Saturation field of competing exchange on the square-hexagon-dodecagon lattice with the short diagonals of its dodecagons, J = (0.4, 1, −1, 1)

Spins 1/2 sit on the infinite square-hexagon-dodecagon lattice with the short diagonals of its dodecagons. Its 2D cell has twelve sites (A1 to A12), and A9(1,0) is A9 shifted by (1,0) cells. Each cell's 30 bonds form four symmetry classes:
class 1, J₁ = 0.4: A1–A9(1,0), A2–A12(1,0), A3–A11(1,−1), A4–A10(0,1), A5–A6(−1,1), A7–A8(0,−1) (making dimers)
class 2, J₂ = 1: A1–A2, A3–A6, A4–A8, A5–A11, A7–A10, A9–A12 (making dimers)
class 3, J₃ = −1: A1–A3, A2–A8, A4–A11, A5–A12, A6–A7, A9–A10 (making dimers)
class 4, J₄ = 1: A1–A6, A1–A8, A2–A3, A2–A4, A3–A7, A4–A5, A5–A9, A6–A10, A7–A9, A8–A11, A10–A12, A11–A12 (short diagonals, making hexagons)
H = Σ J Sᵢ·Sⱼ − h Σ Sᶻᵢ counts each bond once, with ħ = 1. Bound h*, the least h at which the fully polarized state is a ground state.

Bounds are rounded outwards (lower ones down, upper ones up), and a tiny safety margin can shift even round values. Gaps come from the printed bounds.

Let p₁, p₂, p₃, p₄ average the singlet projector Π = 1/4 − S·S by class, and n average ν = 1/2 − Sᶻ. A cell's energy exceeds the polarized state's by −2.4 p₁ − 6p₂ + 6p₃ − 12p₄ + 12hn. Since 0 ≤ Πᵢⱼ ≤ νᵢ + νⱼ, and the antiferromagnetic couplings sum to 3.4 at A1, h* ≤ 3.4.

Give a magnon, or one flipped spin, the amplitudes u = 4, −4, 5, 5, −5, −5, −5, −5, 4, 5, 5, −4 on A1, A2, A3, A4, A5, A6, A7, A8, A9, A10, A11, A12, changing sign with each step along the second axis. A bond's Π is then (Δu)²/2, and by class Σ(Δu)² is 4 × 10² = 400, 2 × 8² + 4 × 10² = 528, 4 × 1² = 4 and 8 × 9² + 4 × 10² = 1048. So h* ≥ (0.4 × 400 + 528 − 4 + 1048)/(2 × 264) = 433/132 > 3.280.

This optimized state lies below the polarized one for h under its entry, by interval arithmetic.
state | h* ≥
one magnon, with Bloch phases (120°, −120°) per cell | 3.309
A search for compact bound states of two, three or four magnons found none that beats one magnon.

Spread the coefficients of −2.4 p₁ − 6p₂ + 6p₃ − 12p₄ + 12hn over a cluster to make an operator W, perhaps with added terms whose weights cancel over equivalent places. If W ≥ 0, then summing its symmetry copies shows that no state lies below the polarized one, so h* ≤ h. Here are two of 24 clusters tried with tuned weights, each the best trade-off of bound and simplicity in its size range:
I, a class-3 bond with two of its six neighbours and two further sites: A1, A3, A2, A6, A12(1,0), A5(1,−1)
II, a hexagon with two of its 14 neighbours: A1, A8, A7(0,1), A6(0,1), A5(1,0), A9(1,0), A2, A12(1,0)
The table has the best h at which a search by Newton's method certified each, to 0.001, with the number of free weights in brackets.
cluster | sites | equal weights | tuned weights | added pair terms | added three-site terms | gap relative to 3.309 | seconds
I | 6 | 4.667 | 3.401 (2) | none free | none free | 2.8% | 0.9
II | 8 | 5.014 | 3.310 (6) | 3.310 (18) | 3.310 (48) | 0.030% | 1

At h = 3.31, number the sites of II from 1 to 8 and share out these weights evenly:
Π, class 1, total −2.4: −0.8 over 1–6; −1.6 over 2–3, 4–5; 0 over 7–8
Π, class 2, total −6: −6 over 1–7, 6–8
Π, class 3, total 6: 0 over 2–7, 5–8; 6 over 3–4
Π, class 4, total −12: −12 over 1–2, 5–6
ν, total 39.72: 19.24 over 1, 6; 13.24 over 2, 5; 1.24 over 3, 4; 6 over 7, 8
With 1 to 6 flipped spins, W's lowest levels are 0.00085, 0.13, 0.59, 1.1, 4.4, 7.9, and no other sector of flipped spins goes below the least of them. Interval Cholesky factorization proves W ≥ 0.00085 outside the polarized state, where it vanishes, so h* ≤ 3.31.

So 3.309 ≤ h* ≤ 3.310. The two sides are only 0.001 apart.